Moment bounds for two spin-1 ions joined by a ligand at 120°

The cluster has six orbitals and eight electrons, with model parameters in eV:
- ions A and B: orbitals d₁ and d₂ at ε = −4.4; U = 4, J = 0.8
- ligand L: orbitals x and y at ε = −8; U = 4, J = 0.8
Each atom has Σ εᵢnᵢ + U Σ nᵢ↑nᵢ↓, plus Kanamori's (U − 5J/2)nᵢnⱼ − 2J Sᵢ·Sⱼ + J(c†ᵢ↑c†ᵢ↓cⱼ↓cⱼ↑ + h.c.) for each pair of its orbitals. The hopping −t Σσ (c†ᵢσ cⱼσ + h.c.) has t = 1.04 for A(d₁)–L(x); t = −1.04 for B(d₁)–L(x); t = 0.6 for A(d₁)–L(y) and B(d₁)–L(y).

E(S) is this finite model's lowest energy with total spin S, measured from −30.4 eV, the rounded minimum without hopping. Do high-degree operators on single atoms or bilinears between atoms give the better lower bound?

Bounds are rounded outwards (lower ones down, upper ones up). Gaps and percentages come from the printed numbers, and those marked ≤ are rounded up.

Writing n(s) for n electrons with spin s, the interacting atoms have these lowest energies at and near their fillings:
- A and B: 1(1/2) at −4.4; 2(0) at −5.6; 2(1) at −7.2; 3(1/2) at −5.2
- L: 2(0) at −12.8; 2(1) at −14.4; 3(1/2) at −16; 4(0) at −16

Without hopping, a lowest state has 2(1) on A, 4(0) on L and 2(1) on B, at −7.2 − 16 − 7.2. With it, numerical eigenvectors give E(0) ≤ −1.1121, E(1) ≤ −1.0954 and E(2) ≤ −1.0589. For certified lower bounds we minimize ⟨H⟩ over symmetric moments that make ⟨X†Y⟩ positive semidefinite for X and Y in one list for the whole cluster, in a state annihilated by Σnᵢ − 8, by the total Sᶻ − S and S⁺, and by operators that lead to an impossible sector. The list always has 1, c, c† and the bilinears within each atom.

One route adds the bilinears between atoms, which gives the D, Q and G conditions. The other makes each interacting atom's density matrix positive, and adds the spin-½ parts of its cubic operators c†cc and quintic ones c†c†ccc, with adjoints, in which just one orbital, a hopping one, appears an odd number of times. For example, with A's orbitals numbered in order, the commutator of c₁↑ with that atom's energy is −4.4c₁↑ + 4n₁↓c₁↑ + 1.6n₂↑c₁↑ + 2.4n₂↓c₁↑ − 0.8S⁻₂c₁↓ + 0.8c†₁↓c₂↓c₂↑. Spin dressing adds Sᶻc↑ + S⁻c↓, with an ion's spin and another atom's hopping electron.

constraints | moments for each S | seconds | E(0) ≥ | E(1) ≥ | E(2) ≥ | gap/|E(0)|
atomic density matrices | 87, 173, 173 | 0.2 | −1.728 | −1.684 | −1.0901 | 55%
those + cubic | 207, 413, 413 | 0.5 | −1.268 | −1.231 | −1.0591 | 14%
those + cubic + quintic | 487, 973, 973 | 5.5 | −1.249 | −1.219 | −1.0590 | 12%
DQG | 153, 354, 354 | 0.5 | −1.1168 | −1.0963 | −1.0590 | 0.42%
DQG + atomic density matrices | 163, 371, 371 | 1.1 | −1.1165 | −1.0963 | −1.0590 | 0.40%
both routes | 523, 1091, 1091 | 9.7 | −1.1149 | −1.0961 | −1.0590 | 0.25%
both + spin dressing | 636, 1343, 1343 | 12 | −1.1136 | −1.0959 | −1.0590 | 0.13%

For the singlet, which hopping takes down to −1.11 eV, the atomic route leaves 29 times the gap that DQG does. The trial states put the triplet 16.7 meV above the singlet, and the table proves at least 16.2 meV. These are some uncertified optimal moments for S = 0, each rounded on its own, where a hop is Σσ (c†c + h.c.).

mean of | first row | with cubic | DQG | last row | trial state, symmetrized
electrons in A(d₁) | 1.000 | 1.093 | 1.163 | 1.163 | 1.163
electrons in A(d₂) | 1.308 | 1.121 | 1.002 | 1.001 | 1.000
electrons in L(x) | 1.487 | 1.679 | 1.728 | 1.732 | 1.733
electrons in L(y) | 1.908 | 1.893 | 1.942 | 1.941 | 1.941
electrons in B(d₁) | 1.000 | 1.093 | 1.163 | 1.163 | 1.163
electrons in B(d₂) | 1.298 | 1.121 | 1.002 | 1.001 | 1.000
spin squared on A | 1.616 | 1.710 | 1.782 | 1.785 | 1.787
spin squared on B | 1.628 | 1.710 | 1.782 | 1.785 | 1.787
hop A(d₁)–L(x) | 1.235 | 0.803 | 0.737 | 0.729 | 0.727
hop A(d₁)–L(y) | 0.308 | 0.416 | 0.271 | 0.278 | 0.278
hop L(x)–B(d₁) | −1.235 | −0.803 | −0.737 | −0.729 | −0.727
hop L(y)–B(d₁) | 0.308 | 0.416 | 0.271 | 0.278 | 0.278
spin product of A and B | −1.395 | −1.550 | −1.667 | −1.670 | −1.673

Scaling every hopping changes the comparison as follows, leaving out S = 2 (within 1 meV throughout).

S | factor | E(S) ≤ | with cubic | gap | DQG | gap
0 | 0.25 | −0.087800 | −0.0897 | 2.2% | −0.087834 | 0.039%
0 | 0.5 | −0.32907 | −0.3515 | 6.8% | −0.32955 | 0.15%
0 | 2 | −3.2826 | −3.830 | 17% | −3.3341 | 1.6%
0 | 4 | −11.0440 | −11.198 | 1.4% | −11.0627 | 0.17%
1 | 0.25 | −0.087642 | −0.0893 | 1.9% | −0.087646 | ≤0.01%
1 | 0.5 | −0.32710 | −0.3467 | 6.0% | −0.32717 | 0.021%
1 | 2 | −3.2135 | −3.723 | 16% | −3.2404 | 0.84%
1 | 4 | −9.9342 | −10.154 | 2.2% | −9.9467 | 0.13%